Using the spin of an open shell in a 2-RDM bound: 7 electrons in 6 orbitals of ON···H···H with H1 2.35 Å from N and 0.78 Å from H4

The reacting complex ON···H···H, with H1 2.35 Å from N and 0.78 Å from H4, in a straight line. It lies in the xy plane. Bond lengths in Å: N–O 1.20. We keep 7 electrons in 6 localized ROHF/6-31G* orbitals of the doublet, and freeze the other 10. Filled in the mean field: 1 = sp(N), 2 = πz(N–O), 3 = σ(H1–H4). Half filled: 4 = π*(N–O). Empty: 5 = πz*(N–O), 6 = σ*(H1–H4).

H = Σ h_pq E_pq + ½ Σ (pq|rs)(E_pq E_rs − δ_qr E_ps), where E_pq = a_p†a_q + b_p†b_q, and a and b annihilate up and down electrons. Our bounds are for this finite model, defined by these rounded integrals, with h_pq = h_qp, (pq|rs) = (qp|rs) = (rs|pq) and all others zero. Repulsion integrals under 2 were replaced by their mean field. All energies are in millihartree.
h11 = −3384, h22 = −2881, h33 = −2159, h44 = −2900, h55 = −2803, h66 = −1510, h13 = −29, h14 = −49, h16 = 63, h25 = −276, h34 = −52, h36 = −166, h46 = 77
(11|11) = 766, (11|22) = 429, (11|33) = 205, (11|44) = 595, (11|55) = 575, (11|66) = 217, (22|22) = 603, (22|33) = 168, (22|44) = 495, (22|55) = 562, (22|66) = 175, (33|33) = 636, (33|44) = 193, (33|55) = 180, (33|66) = 619, (44|44) = 606, (44|55) = 558, (44|66) = 204, (55|55) = 620, (55|66) = 190, (66|66) = 643
(12|12) = 31, (14|14) = 96, (15|15) = 86, (16|16) = 3, (24|24) = 14, (25|25) = 175, (34|34) = 3, (36|36) = 168, (45|45) = 25, (46|46) = 5
(11|13) = 5, (11|16) = −31, (11|25) = 157, (11|34) = 18, (11|36) = 38, (11|46) = −34, (22|13) = 3, (22|16) = −13, (22|25) = −75, (22|34) = 12, (22|36) = 25, (22|46) = −24, (33|13) = −8, (33|14) = 25, (33|16) = 10, (33|25) = 17, (33|34) = −21, (33|36) = 4, (33|46) = 21, (44|13) = 4, (44|16) = −21, (44|25) = 58, (44|34) = 17, (44|36) = 34, (44|46) = −35, (55|13) = 4, (55|16) = −21, (55|25) = 36, (55|34) = 15, (55|36) = 30, (55|46) = −31, (66|13) = −7, (66|14) = 27, (66|16) = 10, (66|25) = 20, (66|34) = −18, (66|36) = 5, (66|46) = 22
(12|15) = 50, (12|56) = −3, (13|14) = 4, (13|36) = 6, (14|16) = −7, (14|34) = 2, (14|36) = 8, (15|26) = −2, (15|56) = −5, (16|25) = −8, (16|36) = −3, (16|46) = 3, (24|45) = 8, (25|34) = 3, (25|36) = 6, (25|46) = −8, (34|36) = 10, (34|46) = −2, (36|46) = −7, (45|56) = −2

How cheaply can we narrow the window on the energy E of the lowest doublet, and how much comes from its spin alone? The variational 2-RDM (two-electron reduced density matrix) lower bound, or bootstrap, is a semidefinite program. Its unknowns are the one- and two-body moments (expectation values), and it minimizes ⟨H⟩ under conditions that the true state meets. The moments that it finds, the minimizer, need not be those of any state. They can be taken real, and averaged over spin rotations and the changes of orbitals' signs that leave H unchanged. For an open shell, averaging over rotations makes the program smaller but the bound weaker. We start with the sum rules ⟨N⟩ = 7, ⟨E_pq N⟩ = 7⟨E_pq⟩ and ⟨S²⟩ = ¾, and with ⟨O†O⟩ ≥ 0 for every O that removes two electrons (the P condition), adds two (Q) or moves one (G). Our plan from the start is to take the state with Sz = S in place of the average over rotations. In the first step we compare that with some cheap conditions, and then we set a target for the gap. At each later step we try further conditions, going on to larger ones, up to a limit, if none gains much. We shortlist them by their results, and from that list keep the cheapest that meets the target, or else the cheapest that gains at least half as much as the best.

For orbital 1, say, α1 = a1†a1, β1 = b1†b1, α1′ = 1 − α1, n1 = E11, m1 = 2 − n1, q1 = n1 − 1, S1 is its spin, and s1 and d1 project on single and double occupation. A configuration lists the number of electrons in each orbital. The upper bound comes from a trial state, here the lowest doublet eigenvector, at −12207.614. Its main configurations, with their weights rounded down, are 222100 93.5%, 202120 4.2%, 220102 1.3%, 212110 0.43%, 022120 0.37%, 200122 0.05%. Numbers are computed in floating point unless they are called proved. Proved bounds are rounded outwards. Unproved energies and gains can be off by 1 in their last digit, as we round them so that they add up. Working uses the printed numbers, an expectation value given without working uses the unrounded moments, and a 0 may be a small number rounded.

Step 1. P, Q and G give −12210.485, which leaves a gap of 2.871. We show a few of the moments, rounded, in units of 10⁻⁴. We mostly pick ones that differ a lot from the trial state's, or that a test below depends on.
moment | meaning | trial state | minimizer
d5 | πz*(N–O) doubly occupied | 466 | 481
S1·S5 | spin correlation of sp(N) and πz*(N–O) | 0 | 2
S3·S4 | spin correlation of σ(H1–H4) and π*(N–O) | 0 | −171
S4·S5 | spin correlation of π*(N–O) and πz*(N–O) | 9 | 213
S4·S6 | spin correlation of π*(N–O) and σ*(H1–H4) | 0 | −112
E51² | a pair from sp(N) to πz*(N–O) | −1202 | −1332
E52² | a pair from πz(N–O) to πz*(N–O) | −4028 | −4082
Against the trial state, the minimizer changes the terms of H that move no electrons by +2.53. Among the others, it saves most on moving a pair from sp(N) to πz*(N–O) (−1.12), then a pair from πz(N–O) to πz*(N–O) (−0.94), then an electron from πz(N–O) to πz*(N–O) (−0.87).

In this step we search separately for inequalities that involve the total spin, and reserve up to two numbered tests for them, even if other kinds of test promise more. To find the other numbered tests, we scan thousands of simple inequalities and equations at the minimizer, and pick a few that it breaks, favouring short ones with a large estimated gain. For contrast, we sometimes add one that it meets.

(1) While πz*(N–O) holds one electron, the other orbitals have spin 0 or 1, to make ½ in all. Then S5·S = ½(S² + S5² − (S − S5)²) is ¾ or −¼. So S5·S ≤ ¾ s5.
⟨S5·S⟩ = ⟨¾ s5 + S1·S5 + S2·S5 + S3·S5 + S4·S5 + S5·S6⟩ = ¾(117) + 2 + (−18) + (−6) + 213 + (−7) ≈ 272
⟨¾ s5 − S5·S⟩ = ¾(117) − 272 ≈ −184, which is impossible. The trial state gives 4.7.

(2) The spin of π*(N–O) can couple to πz*(N–O) only while that holds one electron, and S4·S5 is −¾ in a singlet and ¼ in a triplet. So S4·S5 ≤ ¼ s5.
⟨¼ s5 − S4·S5⟩ = ¼(117) − 213 ≈ −184, which is impossible. The trial state gives 2.8.

(3) An odd number of electrons in π*(N–O) leaves a net spin. With Y = q4 and T = S4 − 2 S5, Y + 2Tz is odd, so its square is at least 1, and averaging over rotations gives 3Y² + 4T² ≥ 3.
⟨Y²⟩ = ⟨1 − s4⟩ = 10000 − 9963 = 37
⟨T²⟩ = ⟨¾ s4 + 3 s5 − 4 S4·S5⟩ = ¾(9963) + 3(117) − 4(213) ≈ 6971
⟨3Y² + 4T² − 3⟩ = 3(37) + 4(6971) − 30000 = −2005, which is impossible. The trial state gives 410.

Erdahl's T1 condition is ⟨O†O + OO†⟩ ≥ 0 for any sum O of products of three annihilators. The three-body terms cancel. T2 is like T1, but for products of a creator followed by two annihilators. T2′ extends T2 by letting each of its two squares add its own single annihilators, on any of the same orbitals, to O. Braces limit O to some orbitals. Three sets in braces give the orbitals for each of O's three factors. We can ask that a few orbitals have a positive reduced density matrix, with only the electron numbers and spins that the other orbitals can complete. Its higher moments are new unknowns, shared with any other condition on those orbitals.
A condition's cost is its number of Lagrange multipliers: one for an equation or inequality, and r(r + 1)/2 for each spin block with r rows, which makes 2034 for P, Q and G. Its least eigenvalue is that of its matrix at the current minimizer, in the moments' units, with a row for each distinct product of operators. Its gain is the rise in the bound when we add it and solve again. A density matrix has a row for each allowed state. Higher moments are chosen to make the least eigenvalue as large as possible, even where kept conditions share them.
Instead of averaging over rotations, we can take the member |ψ⟩ of the multiplet with Sz = S. Its up and down moments are then separate unknowns, the sum rules say that N↑ − 4, N↓ − 3 and S₊ = Σ a_p†b_p annihilate it, and each block has one change in Sz instead of one spin.
To search for good orbitals for a type of condition, we estimate the gains of many choices, solve with up to three of the most promising, and list the best. Other candidates may just take the orbitals of a numbered test. In all we solve with 12 conditions, and list 8.
condition | cost | least eigenvalue | gain
(2) alone | 1 | – | 0.504
(1) for every choice of orbitals | 6 | – | 0.780
density matrix of {4,5} | 15 | −92 | 0.504
T1 on {2,4,5} | 37 | −204 | 0.801
T1 on {1,2,4,5} | 220 | −205 | 0.981
T2 on {2,4,5} | 423 | −275 | 1.210
T2′ on {2,5,6}†{2,4}{4,5} | 480 | −280 | 1.245
P, Q and G for Sz = S | 5772 | – | 2.415
Taking Sz = S gains most in this table, but we put a low cap on the others' cost. Adding all of T1 instead would gain 1.671 at a cost of 2695. As planned, we take Sz = S from now on, and the gap falls to 0.456. We set a target of 0.04.

Step 2. The unit is now 10⁻⁵.
moment | meaning | trial state | minimizer
m1n5 | holes in sp(N) times electrons in πz*(N–O) | 1533 | 1625
m1n6 | holes in sp(N) times electrons in σ*(H1–H4) | 44 | 733
m3n6 | holes in σ(H1–H4) times electrons in σ*(H1–H4) | 5645 | 5698
α4 − β4 | spin density of π*(N–O) | 99685 | 99536
α5 − β5 | spin density of πz*(N–O) | 394 | 538

The negative eigenvalues of the whole T1 matrix, over spin orbitals, add up to −1901 in those units, with most weight on products of the orbitals 236 (12%), 125 (9%), 136 (8%) and 346 (6%). Those of T2 add up to −12496, led by 1†23 (6%), 2†16 (6%), 6†36 (4%) and 3†46 (3%).

(4) In a doublet, the spins of π*(N–O) and πz*(N–O) are correlated equally along every axis, since S4·S5 − 3 S4z S5z has spin 2, which can't couple ½ to ½.
⟨S4·S5 − 3 S4z S5z⟩ = ⟨−½ α4α5 + ½ β4α5 + ½ α4β5 − a4†b5†b4a5 − ½ β4β5⟩ = −½(4986) + ½(178) + ½(4655) − (−51) − ½(51) = −51, which is impossible.

(5) X = β1′ + β2′ − β5 takes integer values, so X(X − 1) ≥ 0.
⟨½X(X − 1)⟩ = ⟨β5 + β1′β2′ − β1′β5 − β2′β5⟩ = 4673 + 29 − 409 − 4319 = −26, which is impossible. The trial state gives 0.2.

(6) This tests the amplitude for moving two electrons from πz(N–O) and σ*(H1–H4) to π*(N–O) and πz*(N–O) with the T1 operators u = b2a3a6 and v = a3a4b5, writing (u,v) for ⟨u†v + vu†⟩.
(u,u) = ⟨β2α3α6 + β2′α3′α6′⟩ = ⟨α6 + β2′α3′ − β2′α6 − α3′α6⟩ = 1465 + 23 − 84 − 1425 = −21, which is already impossible
(v,v) = ⟨α3α4β5 + α3′α4′β5′⟩ = ⟨α3′ − α3′α4 − α3′β5 + α4β5⟩ = 1431 − 1295 − 147 + 4655 = 4644
(u,v) = ⟨a4†b5†b2a6⟩ = −246
For O = 20u + v, (O,O) = 400(−21) + 4644 + 40(−246) = −13596, which is impossible. The trial state gives 5422.

Spin-resolved P, Q and G count only the part of O|ψ⟩ whose spin equals its Sz = M ≥ 0. With O′ = [S₊, O] and O″ = [S₊, O′], its squared norm is ⟨O†O⟩ − ⟨O′†O′⟩/(2M + 2) + ⟨O″†O″⟩/(2(2M + 2)(2M + 3)). The quadrupole sum rules say that all two-body operators of spin 2 have zero expectation in a doublet.
We solve with 17 conditions, and list 12.
condition | cost | least eigenvalue | gain
(5) alone | 1 | – | 0.025
(6) with any coefficients | 3 | −35 | 0.037
T1 on {1,2,5} | 92 | −42 | 0.069
T2 on {1,3} | 116 | −52 | 0.002
quadrupole sum rules | 120 | – | 0.096
T1 on {6}{2,3}{2,4,6} | 168 | −41 | 0.059
T1 on {3}{2,4}{5,6} | 176 | −43 | 0.058
density matrix of {1,2,5} | 218 | – | 0.081
T2 on {2,4,5}†{3}{4,6} | 384 | −49 | 0.049
spin-resolved Q | 786 | −18 | 0.010
spin-resolved P | 786 | −12 | 0.002
spin-resolved G | 3294 | −66 | 0.081
We keep T1 on {1,2,5}, and the gap falls to 0.387.

Step 3.
moment | meaning | trial state | minimizer
m3n6 | holes in σ(H1–H4) times electrons in σ*(H1–H4) | 5645 | 5686
n5n6 | electrons in πz*(N–O) times electrons in σ*(H1–H4) | 292 | 1230
α4 − β4 | spin density of π*(N–O) | 99685 | 99578
α5 − β5 | spin density of πz*(N–O) | 394 | 486
E61E52 | electrons from sp(N) to σ*(H1–H4) and from πz(N–O) to πz*(N–O) | 1424 | 2767

The negative eigenvalues of T1 add up to −1829, led by 236 (12%), 466 (8%), 356 (7%) and 446 (7%). Those of T2 add up to −13484, led by 1†23 (7%), 2†16 (7%), 3†46 (5%) and 6†36 (4%).

(7) X = β2′ + α3′ − α6 takes integer values, so X(X − 1) ≥ 0.
⟨½X(X − 1)⟩ = ⟨α6 + β2′α3′ − β2′α6 − α3′α6⟩ = 1459 + 4 − 52 − 1425 = −14, which is impossible. The trial state gives 12.3. Mixing in 14/26.3 ≈ 53% of the trial state would repair it, so alone it can close at most that much of the gap.

We solve with 19 conditions, and list 12. From a long list like this one we also drop some at random, but never the best of all.
condition | cost | least eigenvalue | gain
(7) alone | 1 | – | 0.005
(7) for every choice of orbitals | 60 | – | 0.005
T1 on {1,3,6} | 92 | −52 | 0.014
T2 on {1,3} | 116 | −78 | 0.003
quadrupole sum rules | 120 | – | 0.043
density matrix of {1,5,6} | 218 | – | 0.037
T1 on {1,3,4,6} | 620 | −179 | 0.054
spin-resolved P | 786 | −9.6 | 0.004
spin-resolved Q | 786 | −27 | 0.009
density matrices of {1,3,6}, {1,5,6}, {2,4,5} and {3,4,6} | 872 | – | 0.138
T2 on {1,4,6}†{1,3}{1,6} | 1020 | −101 | 0.033
spin-resolved G | 3294 | −79 | 0.038
We keep the density matrices of {1,3,6}, {1,5,6}, {2,4,5} and {3,4,6}, and the gap falls to 0.249.

Step 4.
moment | meaning | trial state | minimizer
s4 | π*(N–O) singly occupied | 99967 | 99925
m1n5 | holes in sp(N) times electrons in πz*(N–O) | 1533 | 1583
α4 − β4 | spin density of π*(N–O) | 99685 | 99627
α5 − β5 | spin density of πz*(N–O) | 394 | 428
E61E52 | electrons from sp(N) to σ*(H1–H4) and from πz(N–O) to πz*(N–O) | 1424 | 2301
Against the trial state, the minimizer changes the terms of H that move no electrons by +0.352. Among the others, it saves most on moving two electrons from sp(N) and πz(N–O) to πz*(N–O) and σ*(H1–H4) (−0.157), then two electrons from πz(N–O) and π*(N–O) to πz*(N–O) and σ*(H1–H4) (−0.080), then two electrons from sp(N) and σ(H1–H4) to π*(N–O) and σ*(H1–H4) (−0.071).

The negative eigenvalues of T1 add up to −551, led by 236 (22%), 256 (13%), 145 (12%) and 136 (9%). Those of T2 add up to −2737, led by 5†36 (5%), 2†26 (5%), 2†23 (4%) and 2†25 (4%).

(8) In a doublet, the spins of σ(H1–H4) and σ*(H1–H4) are correlated equally along every axis, since S3·S6 − 3 S3z S6z has spin 2, which can't couple ½ to ½.
⟨S3·S6 − 3 S3z S6z⟩ = ⟨½ α3′α6 − ½ β3′α6 − ½ α3′β6 − a3†b6†b3a6 + ½ β3′β6⟩ = ½(1427) − ½(1438) − ½(1407) − 6 + ½(1418) = −6, which is impossible.

(9) This tests the amplitude for moving two electrons from sp(N) and πz*(N–O) to πz(N–O) and σ*(H1–H4) with the T1 operators u = b1b4b5, v = b2b3b6 and w = b2b4b6.
(u,u) = ⟨β1β4β5 + β1′β4′β5′⟩ = ⟨β1′ − β1′β4 − β1′β5 + β4β5⟩ = 410 − 24 − 394 + 9 = 1
(v,v) = ⟨β2β3β6 + β2′β3′β6′⟩ = ⟨β6 + β2′β3′ − β2′β6 − β3′β6⟩ = 1422 + 13 − 15 − 1418 = 2
(w,w) = ⟨β2β4β6 + β2′β4′β6′⟩ = ⟨β2′ − β2′β4 − β2′β6 + β4β6⟩ = 4457 − 153 − 15 + 18 = 4307
(u,v) = 0
(u,w) = ⟨b2†b6†b5b1⟩ = 219
(v,w) = ⟨−b4†b3β2′ + b4†b3β6⟩ = −(−138) + 1 = 139
For O = 15u + 10v − w, (O,O) = 225(1) + 100(2) + 4307 + 300(0) − 30(219) − 20(139) = −4618, which is impossible. The trial state gives 2326. So alone it can close at most 4618/6944 ≈ 67% of the gap.

We solve with 26 conditions, and list 12.
condition | cost | least eigenvalue | gain
(9) alone | 1 | – | 0.008
(9) with any coefficients | 6 | −14 | 0.008
quadrupole sum rules | 120 | – | 0.025
T2′ on {1,2} | 216 | 2.1 | 0.000
T1 on {3}{5,6}{1,2,4} | 384 | −20 | 0.016
spin-resolved Q | 786 | −20 | 0.006
spin-resolved P | 786 | −4.4 | 0.000
T2′ on {1,2,5} | 1896 | −2.7 | 0.002
T1 on {1,2,3,4,6} | 2660 | −22 | 0.054
spin-resolved G | 3294 | −28 | 0.021
T2 on {1,3,4,6} | 8432 | −23 | 0.053
all of T1 | 8610 | −44 | 0.129
We keep all of T1, and the gap falls to 0.120.

Step 5. The unit is now 10⁻⁶.
moment | meaning | trial state | minimizer
m2m3 | holes in πz(N–O) times holes in σ(H1–H4) | 2583 | 1370
m2n6 | holes in πz(N–O) times electrons in σ*(H1–H4) | 2700 | 1448
α4 − β4 | spin density of π*(N–O) | 996854 | 996557
α5 − β5 | spin density of πz*(N–O) | 3938 | 4065
E61E52 | electrons from sp(N) to σ*(H1–H4) and from πz(N–O) to πz*(N–O) | 14239 | 18160

The whole T1 matrix has hardly any negative part. The negative eigenvalues of T2 add up to −5219, led by 1†16 (7%), 2†25 (6%), 1†25 (5%) and 5†25 (4%).

(10) In a doublet, the spins of πz(N–O) and πz*(N–O) are correlated equally along every axis, since 3 S2z S5z − S2·S5 has spin 2, which can't couple ½ to ½.
⟨3 S2z S5z − S2·S5⟩ = ⟨−½ α2′α5 + ½ β2′α5 + ½ α2′β5 + a2†b5†b2a5 − ½ β2′β5⟩ = −½(45672) + ½(44230) + ½(42806) + 863 − ½(43122) = −16, which is impossible.

(11) W = S1·S2 − 3 S1·S4 vanishes unless sp(N) has an unpaired electron. If only orbital 2 has one too, W ≥ −¾, and if only 4 has, W ≥ −¾. If both have, W is −½ in the quartet and ½ ± ½√13 in the doublets. So, rounding down, W ≥ −(11/8) s1.
⟨(11/8) s1 + S1·S2 − 3 S1·S4⟩ = (11/8)(162) + (−72) − 3(34) ≈ 49, so it holds. The trial state gives 185.

We solve with 14 conditions, and list 12.
condition | cost | least eigenvalue | gain
quadrupole sum rules | 120 | – | 0.009
(11) for every choice of orbitals | 120 | – | 0.000
spin-resolved P | 786 | −0.91 | 0.000
spin-resolved Q | 786 | −9.4 | 0.002
T1 on {1,2,3,4,5} | 2660 | 1.6 | 0.000
spin-resolved G | 3294 | −83 | 0.007
T2 on {1,3,4,6} | 8432 | −89 | 0.015
T2 on {1,2,4}†{1,2,6}{1,2,3,5,6} | 8946 | −58 | 0.009
T2′ on {1,2,3,4,5}†{2,5}{1,2,4,5,6} | 17516 | −102 | 0.038
T2 on {1,2,3,6}†{1,2,3,5}{1,2,5,6} | 19196 | −43 | 0.009
T2′ on {1,2,4,5,6} | 36960 | −127 | 0.056
T2 on {1,2,3,4,5,6}†{1,2,4,5}{1,2,5,6} | 43062 | −121 | 0.042
We keep T2′ on {1,2,3,4,5}†{2,5}{1,2,4,5,6}, and the gap falls to 0.082.

Step 6.
moment | meaning | trial state | minimizer
m2m3 | holes in πz(N–O) times holes in σ(H1–H4) | 2583 | 1672
m2n6 | holes in πz(N–O) times electrons in σ*(H1–H4) | 2700 | 1819
α4 − β4 | spin density of π*(N–O) | 996854 | 996607
α5 − β5 | spin density of πz*(N–O) | 3938 | 4085
E63² | a pair from σ(H1–H4) to σ*(H1–H4) | −234745 | −234965

(12) In a doublet, the spins of σ(H1–H4) and σ*(H1–H4) are correlated equally along every axis, since 3 S3z S6z − S3·S6 has spin 2, which can't couple ½ to ½.
⟨3 S3z S6z − S3·S6⟩ = ⟨−½ α3′α6 + ½ β3′α6 + ½ α3′β6 + a3†b6†b3a6 − ½ β3′β6⟩ = −½(14236) + ½(14264) + ½(14024) + 36 − ½(14142) = −9, which is impossible.

We solve with 6 conditions, and list 5.
condition | cost | least eigenvalue | gain
quadrupole sum rules | 120 | – | 0.008
density matrix of {1,4,6} | 218 | – | 0.002
spin-resolved P | 786 | −1.4 | 0.000
spin-resolved Q | 786 | −4.2 | 0.000
spin-resolved G | 3294 | −48 | 0.004
We keep the quadrupole sum rules, and the gap falls to 0.074.

We stop here, at our limit of six steps.

The bound falls short of the target. All three spin-resolved conditions and the quadrupole sum rules, in place of our additions, would leave 0.317. Leaving out each addition in turn would lose 0.000, 0.028, 0.061, 0.037 and 0.008. For comparison, P, Q and G for Sz = S would leave 0.181 with all of T1 at a cost of 8610, or 0.005 with all of T2′ at a cost of 109632.

For the conditions that we kept, the Lagrange multipliers write H as a constant plus terms with nonnegative expectation values (a sum-of-squares certificate, too long to print). Rounding them and the trial state, checking in exact arithmetic and rounding the result outwards proves −12207.688 ≤ E ≤ −12207.613.
Evaluating the certificate in the trial state shows where the remaining gap is, rounded so as to add up: 0.001 in P, 0.008 in Q, 0.021 in G, 0.008 in the density matrices of {1,3,6}, {1,5,6}, {2,4,5} and {3,4,6}, 0.022 in all of T1 and 0.014 in T2′ on {1,2,3,4,5}†{2,5}{1,2,4,5,6}. The other conditions have under 0.001 each.